Bounds on Li₂H₂⁶⁺ (line, R = 1.25 bohr) carried over from other molecules

Two electrons move in the continuum around fixed nuclei: Li(1), H(1), H(2) and Li(2) lie on a line in that order, with spacing R, where R = 1.25. In atomic units Ĥ = h₁ + h₂ + 1/r₁₂, with h = −∇²/2 − 3/r_Li(1) − 1/r_H(1) − 1/r_H(2) − 3/r_Li(2). Energies omit the nuclear repulsion, 1/1.25 + 2·3/1.25 + 2·3/2.5 + 9/3.75 = 10.4. The point group is D∞h, of whose rotations about the z axis only multiples of 45° are used to sort the states. How well do certified results for other charges and sizes bound the energy E of its lowest singlet and triplet, with no new integral?

Bounds are rounded outwards (lower ones down, upper ones up), with L/κ and its weighted sum rounded down. Percentages come from the printed numbers.

Let another molecule have the certified lower bound L, and fit on some of these centres when enlarged κ times. Scaling gives κT − ΣZ/r + 1/r₁₂ ≥ L/κ with its charges Z, where T is the kinetic energy. Averaging over equivalent placings shares those charges out. From a library of solved molecules of comparable charge and size, a linear program picks some, with weights w that use no more repulsion than Ĥ has (Σw ≤ 1), and leave a share t = 1 − Σwκ ≥ 0 of T. If charges totalling z are still missing, they and tT are bounded like a hydrogenic atom, which costs z²/t for singlets and 5z²/(8t) for triplets. Then E is at least Σ wL/κ less that cost. Each row names a molecule, its charges and the centres that it is put on, and κ is the first two centres' distance here over that in the molecule (rounded up if irrational).

singlets of diatomics | L | κ | Z at Li(1) | Z at H(1) | L/κ | w
LiHe³⁺ (3, 2) on Li(1), H(1) | −8.620 | 1.25/3 = 5/12 | 1.5 | 1 | −20.688 | 8/19
BeLi⁵⁺ (4, 3) on Li(1), H(1) | −16.063 | 1.25/2.5 = 0.5 | 2 | 1.5 | −32.126 | 4/57
B₂⁸⁺ (5, 5) on Li(1), Li(2) | −29.508 | 3.75/2 = 1.875 | 5 | 0 | −15.738 | 20/57
C₂¹⁰⁺ (6, 6) on Li(1), H(1) | −43.354 | 1.25/1.5 = 5/6 | 3 | 3 | −52.025 | 3/19
weighted sum |  | 1 | 3 | 1 | −24.7018 | 1

No charge is missing, so E ≥ −24.7018.

singlets of up to three centres | L | κ | Z at Li(1) | Z at H(1) | L/κ | w
BeLiH⁶⁺ (3, 1, 4) on Li(1), H(1), Li(2) | −16.666 | 1.25/1 = 1.25 | 3.5 | 0.5 | −13.333 | 0.64
LiHe₂⁵⁺ (3, 2, 2) on Li(1), H(1), H(2) | −10.387 | 1.25/2 = 0.625 | 1.5 | 2 | −16.620 | 0.04
BeLi⁵⁺ (4, 3) on Li(1), H(1) | −16.063 | 1.25/2.5 = 0.5 | 2 | 1.5 | −32.126 | 0.2
B₂⁸⁺ (5, 5) on Li(1), H(1) | −29.508 | 1.25/2 = 0.625 | 2.5 | 2.5 | −47.213 | 0.12
weighted sum |  | 1 | 3 | 1 | −21.2887 | 1

No charge is missing, so E ≥ −21.2887.

singlets of up to four centres | L | κ | Z at Li(1) | Z at H(1) | L/κ | w
He₂H₂⁴⁺ (2, 1, 1, 2) on Li(1), H(1), H(2), Li(2) | −5.619 | 1.25/2.5 = 0.5 | 2 | 1 | −11.238 | 2/7
He₃H⁵⁺ (2, 2, 1, 2) on Li(1), H(1), H(2), Li(2) | −6.536 | 1.25/2.5 = 0.5 | 2 | 1.5 | −13.072 | 2/7
Li₂He₂⁸⁺ (3, 2, 2, 3) on Li(1), H(1), H(2), Li(2) | −17.565 | 1.25/1 = 1.25 | 3 | 2 | −14.052 | 1/7
B₂⁸⁺ (5, 5) on Li(1), Li(2) | −29.508 | 3.75/2 = 1.875 | 5 | 0 | −15.738 | 2/7
weighted sum |  | 1 | 3 | 1 | −13.4498 | 1

No charge is missing, so E ≥ −13.4498. From above, the library's best singlet trial function for this shape, that of He₂H₂⁴⁺ (2, 1, 1, 2) on Li(1), H(1), H(2), Li(2), with κ = 5/6, has T ≤ 3.695, 1/r₁₂ ≤ 0.262 and Σ1/r ≥ 2.091 at Li(1)/Li(2) and 1.198 at H(1)/H(2), so E ≤ 3.695/(5/6)² + (0.262 − 6·2.091 − 2·1.198)/(5/6) ≤ −12.295.

triplets of diatomics | L | κ | Z at Li(1) | Z at H(1) | L/κ | w
LiHe³⁺ (3, 2) on Li(1), H(1) | −7.841 | 1.25/3 = 5/12 | 1.5 | 1 | −18.819 | 9/22
BLi⁶⁺ (5, 3) on Li(1), H(2) | −19.815 | 2.5/2.5 = 1 | 2.5 | 1.5 | −19.815 | 1/11
B₂⁸⁺ (5, 5) on Li(1), Li(2) | −29.508 | 3.75/2 = 1.875 | 5 | 0 | −15.738 | 3/11
NBe⁹⁺ (7, 4) on Li(1), H(1) | −40.643 | 1.25/1.25 = 1 | 3.5 | 2 | −40.643 | 5/22
weighted sum |  | 1 | 3 | 1 | −23.0293 | 1

No charge is missing, so E ≥ −23.0293.

triplets of up to three centres | L | κ | Z at Li(1) | Z at H(1) | L/κ | w
BeLiH⁶⁺ (4, 1, 3) on Li(1), H(1), Li(2) | −16.026 | 1.25/1 = 1.25 | 3.5 | 0.5 | −12.821 | 0.52
BeHeH⁵⁺ (4, 1, 2) on Li(1), H(1), H(2) | −12.305 | 1.25/2 = 0.625 | 2 | 1.5 | −19.688 | 0.24
BHe₂⁷⁺ (5, 2, 2) on Li(1), H(1), H(2) | −20.506 | 1.25/1.5 = 5/6 | 2.5 | 2 | −24.608 | 0.04
CHeH⁷⁺ (6, 1, 2) on Li(1), H(1), H(2) | −24.602 | 1.25/1.5 = 5/6 | 3 | 1.5 | −29.523 | 0.2
weighted sum |  | 1 | 3 | 1 | −18.2810 | 1

No charge is missing, so E ≥ −18.2810.

triplets of up to four centres | L | κ | Z at Li(1) | Z at H(1) | L/κ | w
He₂H₂⁴⁺ (2, 1, 1, 2) on Li(1), H(1), H(2), Li(2) | −5.619 | 1.25/2.5 = 0.5 | 2 | 1 | −11.238 | 2/7
He₃H⁵⁺ (2, 2, 1, 2) on Li(1), H(1), H(2), Li(2) | −6.503 | 1.25/2.5 = 0.5 | 2 | 1.5 | −13.006 | 2/7
Li₂He₂⁸⁺ (3, 2, 2, 3) on Li(1), H(1), H(2), Li(2) | −17.471 | 1.25/1 = 1.25 | 3 | 2 | −13.977 | 1/7
B₂⁸⁺ (5, 5) on Li(1), Li(2) | −29.508 | 3.75/2 = 1.875 | 5 | 0 | −15.738 | 2/7
weighted sum |  | 1 | 3 | 1 | −13.4202 | 1

No charge is missing, so E ≥ −13.4202. From above, the library's best triplet trial function for this shape, that of He₂H₂⁴⁺ (2, 1, 1, 2) on Li(1), H(1), H(2), Li(2), with κ = 5/6, has T ≤ 3.736, 1/r₁₂ ≤ 0.257 and Σ1/r ≥ 2.104 at Li(1)/Li(2) and 1.188 at H(1)/H(2), so E ≤ 3.736/(5/6)² + (0.257 − 6·2.104 − 2·1.188)/(5/6) ≤ −12.311.

Solving this system directly shows the losses. In brackets is each bound's distance from the direct upper bound, relative to the ionization energy (the ion's ground energy, from a separate trial function, less this level's upper bound: −6.540 + 12.793 = 6.253 for ¹Σg⁺, −6.540 + 12.793 = 6.253 for ³Σu⁺):

spin | direct enclosure | direct, without electron repulsion | carried lower bounds | carried upper bound
singlet | [−12.7937240, −12.7936986] | −13.088 (4.7%) | −24.7018 (190%), −21.2887 (136%), −13.4498 (10%) | −12.295 (8.0%)
triplet | [−12.7936361, −12.7936243] | −13.079 (4.6%) | −23.0293 (164%), −18.2810 (88%), −13.4202 (10%) | −12.311 (7.7%)